Stacking of close-packed layers, with J₁, J₂ and J₄

An infinite stack of close-packed layers has each layer in position A, B or C, unlike the one below. Let σᵢ = +1 if the step to layer i is A→B, B→C or C→A, and −1 otherwise. The energy is the sum over i of w = −J₁σᵢ₋₁σᵢ − J₂σᵢ₋₂σᵢ − J₄σᵢ₋₄σᵢ. Bound the least energy per layer, E₀, over all sequences, for (J₁, J₂, J₄) = (−2, −4, −3), (−5, −5, 8) and (−4, −4, −1).

Call a layer h if its two neighbours have the same position, and c otherwise. Then σ changes sign exactly at the h layers, so the letters fix every term. A sequence is a walk v → v′ on 8 states, the last three symbols, and w(x) is the cost of appending x. For any function u, u(v′) − u(v) telescopes, so E₀ ≥ min [w + u(v′) − u(v)] over all steps. Any cycle's mean cost is an upper bound, and the best u reaches the minimum mean cycle.

For (−2, −4, −3), no step is cheaper than appending h to ccc, so E₀ ≥ −2 − 4 − 3 = −9. Howard's policy iteration chooses one step p from each state, at first the cheapest. It keeps the best cycle, reroutes the states that miss it, and solves u(v) = w − (cycle mean) + u(v′) along p. The next round takes the steps of least w + u(v′). The table gives each round's p, after rerouting, and its u.

v | w(c) | w(h) | p₁ | u₁
ccc | 9 | −9 | h | −2
cch | −5 | 5 | c | 3
chc | 3 | −3 | h | 4
chh | 1 | −1 | h | 0
hcc | 3 | −3 | h | 4
hch | 1 | −1 | h | 3
hhc | 9 | −9 | h | −2
hhh | −5 | 5 | c | −3

Round 1: repeating (hchh) = 8H gives E₀ ≤ −4. Take u = u₁. Then no excess Δ = w + u(v′) − u(v) + 4 is negative:

v | u | Δ(c) | Δ(h)
ccc | −2 | 13 | 0
cch | 3 | 0 | 6
chc | 4 | 7 | 0
chh | 0 | 3 | 0
hcc | 4 | 1 | 0
hch | 3 | 6 | 0
hhc | −2 | 19 | 0
hhh | −3 | 0 | 9

Δ vanishes along hhh → hhc → hch → chh → hhh, which repeats (chhh), the polytype 8H with layers ABCBCBAB, so E₀ = (J₁ + 2J₄)/2 = −4. No other cycle ties. A cheapest fault, …(chhh) chhchhh (chhh)…, pays 3 on chh → hhc. Now vary J₂ alone. As E₀ is concave, certificates at the crossings and limits (not shown) prove the whole table.

a ground state | E₀ | range
(ch) = 4H | 3 + J₂ | J₂ ≤ −7
(chhh) = 8H | −4 | −7 ≤ J₂ ≤ 5
(h) = 2H | 1 − J₂ | J₂ ≥ 5

For (−5, −5, 8), no step is cheaper than appending h to chc, so E₀ ≥ −5 − 5 − 8 = −18.

v | w(c) | w(h) | p₁ | u₁ | p₂ | u₂
ccc | 2 | −2 | h | 37 | h | 32
cch | 8 | −8 | h | 26 | c | 21
chc | 18 | −18 | h | 0 | h | 0
chh | −8 | 8 | c | 21 | c | 21
hcc | 18 | −18 | h | 21 | h | 16
hch | −8 | 8 | c | 5 | c | 5
hhc | 2 | −2 | h | 16 | h | 16
hhh | 8 | −8 | c | 37 | c | 37

Gaps are relative to the full range of the energy per layer, from the minimum to the maximum mean cycle, 47/2.
Round 1: repeating (hc) = 4H gives E₀ ≤ −13. The worst step, cch → chc, gives E₀ ≥ 8 − 26 = −18, a gap of 21%.
Round 2: repeating (hc) = 4H gives E₀ ≤ −13. Take u = u₂. Then no excess Δ = w + u(v′) − u(v) + 13 is negative:

v | u | Δ(c) | Δ(h)
ccc | 32 | 15 | 0
cch | 21 | 0 | 5
chc | 0 | 47 | 0
chh | 21 | 0 | 37
hcc | 16 | 47 | 0
hch | 5 | 0 | 37
hhc | 16 | 15 | 0
hhh | 37 | 0 | 5

Δ vanishes along hch → chc → hch, which repeats (ch), the polytype 4H with layers ABCB, so E₀ = J₂ − J₄ = −13. No other cycle ties. A cheapest fault, …(ch) hch (ch)…, pays 37 on hch → chh. Now vary J₄ alone.

a ground state | E₀ | range
(chhh) = 8H | (2J₄ − 5)/2 | J₄ ≤ −5/4
(ch) = 4H | −5 − J₄ | J₄ ≥ −5/4

For (−4, −4, −1), no step is cheaper than appending h to ccc, so E₀ ≥ −4 − 4 − 1 = −9.

v | w(c) | w(h) | p₁ | u₁
ccc | 9 | −9 | h | −6
cch | −1 | 1 | c | 0
chc | 7 | −7 | h | −2
chh | 1 | −1 | h | 0
hcc | 7 | −7 | h | −4
hch | 1 | −1 | h | 2
hhc | 9 | −9 | h | −4
hhh | −1 | 1 | c | −2

Round 1: repeating (hchh) = 8H gives E₀ ≤ −3. Take u = u₁. Then no excess Δ = w + u(v′) − u(v) + 3 is negative:

v | u | Δ(c) | Δ(h)
ccc | −6 | 12 | 0
cch | 0 | 0 | 4
chc | −2 | 8 | 0
chh | 0 | 0 | 0
hcc | −4 | 8 | 0
hch | 2 | 0 | 0
hhc | −4 | 12 | 0
hhh | −2 | 0 | 4

Δ vanishes along hch → chc → hch, which repeats (ch), the polytype 4H with layers ABCB, so E₀ = J₂ − J₄ = −3. Other cycles, such as (chh) = 9R and (chhh) = 8H, have no excess either. In all, 7 steps on 5 states lie on such cycles. The largest eigenvalue of their adjacency matrix is the root 1.4656 of x³ − x² − 1, whose logarithm, 0.382, is the residual entropy per layer. Now vary J₂ alone.

a ground state | E₀ | range
(ch) = 4H | 1 + J₂ | J₂ ≤ −4
(chhh) = 8H | −3 | −4 ≤ J₂ ≤ 0
(h) = 2H | −3 − J₂ | J₂ ≥ 0